Temple's bound for HeH₅⁶⁺ as a piece of the triangular lattice

Nuclei 1–6, of charges 1, 1, 1, 1, 2, 1, are fixed in the xy plane at (0,1), (1,0), (2,1), (4,1), (6,1) and (8,1), with x in units of 0.5 and y in units of 0.5√3. An electron in ℝ³, at distances r₁, …, r₆ from them, has H = −½Δ − 1/r₁ − 1/r₂ − 1/r₃ − 1/r₄ − 2/r₅ − 1/r₆ in atomic units. We enclose its ground energy E from a trial function's mean ⟨H⟩ and variance σ².

Bounds are rounded outwards (lower ones down, upper ones up), and gaps come from the printed numbers. Each basis's ⟨H⟩ and Eckart's numerator are rounded up, and ρ and Eckart's denominator down.

The point group is Cs, and no two sites are equivalent. The distances, which the sums use unrounded, are
site | to 1 | to 2 | to 3 | to 4 | to 5 | to 6 | others' charge/distance, summed | ⟨H⟩ in its 1s orbital
1 | 0 | 1 | 1 | 2 | 3 | 4 | 3.42 | −3.34
2 | 1 | 0 | 1 | 1.73 | 2.65 | 3.61 | 3.61 | −3.51
3 | 1 | 1 | 0 | 1 | 2 | 3 | 4.33 | −3.96
4 | 2 | 1.73 | 1 | 0 | 1 | 2 | 4.58 | −4.16
5 | 3 | 2.65 | 2 | 1 | 0 | 1 | 3.21 | −5.10
6 | 4 | 3.61 | 3 | 2 | 1 | 0 | 3.36 | −3.29

The ground state has no node, so the group leaves it unchanged, and all trial functions below are invariant too. If ρ is at most the next level of that symmetry, then ⟨(H−E)(H−ρ)⟩ ≥ 0, so E ≥ ⟨H⟩ − σ²/(ρ − ⟨H⟩) once ⟨H⟩ < ρ. Birman–Schwinger with N Sturmian shells on each of the 6 sites and a bounded tail certifies these floors under the first three such levels:
N | lowest | second | third | time
2 | −7.03 | −5.63 | −4.99 | 70 ms
4 | −5.62 | −4.64 | −3.73 | 80 ms
6 | −5.36 | −4.48 | −3.50 | 0.2 s
8 | −5.31 | −4.45 | −3.45 | 0.9 s
10 | −5.285 | −4.437 | −3.432 | 3.5 s
So take ρ = −4.44.

As a first trial function u, add up
e^(−4r₂²);
2e^(−4r₃²);
e^(−0.5r₄²) + 4e^(−4r₄²);
3e^(−0.5r₅²) + 10e^(−4r₅²);
−e^(−0.5r₆²) + 2e^(−4r₆²).
With T = −½Δ and V = T − H, normalized u has ⟨T⟩ = 1.941, ⟨V⟩ = 7.031, ‖Tu‖² = 12.78, 2⟨Tu,Vu⟩ = 42.91 and ⟨V²⟩ = 61.66. So ⟨H⟩ is in [−5.091, −5.090] and σ² = ‖Hu‖² − ⟨H⟩² ≈ 12.78 − 42.91 + 61.66 − 25.92, from unrounded integrals, is at most 5.63, which gives E ≥ −5.091 − 5.63/0.65 ≥ −13.8.

Now give each site Gaussians with exponents 0.1×2.5ʲ, j = 0–31 for s, 1–10 for p, 1–6 for d and 2–4 for f, and keep their combinations of that symmetry; the interval integrals take 42 s. Temple uses the Ritz vector, and Lehmann's bound is Temple's maximized over the basis, which grows in j or in angular momentum, whichever gives the smaller σ². The split is the percentage of σ² within 0.06 of a site, from 0.06 to 0.6, and beyond 0.6 (uncertified).
basis | size | ⟨H⟩ | σ² ≤ | split | Temple | Lehmann | its gap/(−E)
s, j≤3 | 24 | −5.094 | 4.17 | 40/53/7 | −11.48 | −9.44 | 83%
s, j≤6 | 42 | −5.253 | 2.83 | 86/13/1 | −8.74 | −7.14 | 36%
s, j≤10 | 66 | −5.258 | 0.599 | 91/7/2 | −6.00 | −5.78 | 9.9%
s, j≤15 | 96 | −5.258 | 0.112 | 53/37/10 | −5.40 | −5.39 | 2.5%
s, j≤20 | 126 | −5.2580 | 0.0605 | 12/69/19 | −5.332 | −5.326 | 1.3%
sp, j≤20 | 246 | −5.2623 | 0.0173 | 37/52/11 | −5.284 | −5.281 | 0.36%
spd, j≤20 | 354 | −5.26271 | 0.00591 | 98/1/1 | −5.2699 | −5.2694 | 0.13%
spd, j≤25 | 384 | −5.262713 | 0.000734 | 83/12/5 | −5.26361 | −5.26354 | 0.016%
spd, j≤31 | 420 | −5.262713 | 0.000182 | 32/48/20 | −5.26294 | −5.26289 | 0.0034%
spdf, j≤31 | 492 | −5.262714 | 0.000141 | 37/41/22 | −5.26289 | −5.26286 | 0.0028%
In the last row Temple's bound is 0.000141/0.823 ≈ 0.00017 under ⟨H⟩, and beats the Sturmian floor −5.285.

Raising the top exponent from 9.1×10⁶ to 8.9×10⁸ divides σ² by 8.1 and lifts Temple's bound by 0.0063, while the unrounded ⟨H⟩ moves by less than 10⁻⁹. A missing cusp costs variance in proportion to (charge × ψ)² at the site. The best ψ has |ψ| = 0.062 at {1}, |ψ| = 0.086 at {2}, |ψ| = 0.23 at {3}, |ψ| = 0.59 at {4}, |ψ| = 1.5 at {5} and |ψ| = 0.27 at {6}, which, counting every site, predicts shares of <1%, <1%, <1%, 4%, 95% and 1% (rounded to total 100%); within 0.06 of the sites, the row spd, j≤20 has <1%, <1%, <1%, 4%, 95% and 1% (rounded to total 100%). In the row s, j≤6, Lehmann's vector cuts Temple's error, measured from −5.262714, 1.9-fold although only 60% of it is the wanted state; 39% is the last row's second Ritz state, at −4.43.

Leaving out some of the 492 functions moves the two unrounded bounds as follows:
left out | ⟨H⟩ rises by | Lehmann falls by
j>10 | 2.2×10⁻⁵ | 0.36
exponents up to 0.25 | 1.8×10⁻⁵ | 0.00013
p | 0.00033 | 0.011
d | 0.00030 | 0.0077
f | 7.8×10⁻⁷ | 3.1×10⁻⁵
those on {1} | 6.8×10⁻⁵ | 0.00028
those on {2} | 0.00016 | 0.00041
those on {3} | 0.00097 | 0.0016
those on {4} | 0.0066 | 0.057
those on {5} | 0.12 | 0.10
those on {6} | 0.0015 | 0.016

The second level's floor from N = 2, −5.63, is under E itself and can't serve as ρ. With ρ = −4.64 from N = 4, Temple's last gap would be 0.00023 in place of 0.00017. Lehmann's method with two levels under ρ = −3.44 gives E ≥ −5.26278. Its floor for the second level of this symmetry, with the second Ritz value, puts that level in [−4.426205, −4.426157], which is [0.83650, 0.83663] above E. By Eckart's inequality, at most (⟨H⟩ − E)/(ρ − E) ≤ 6.6×10⁻⁵/0.822 ≤ 8.1×10⁻⁵ of the last Ritz vector's squared norm lies outside the true state. Altogether −5.26278 ≤ E ≤ −5.262714.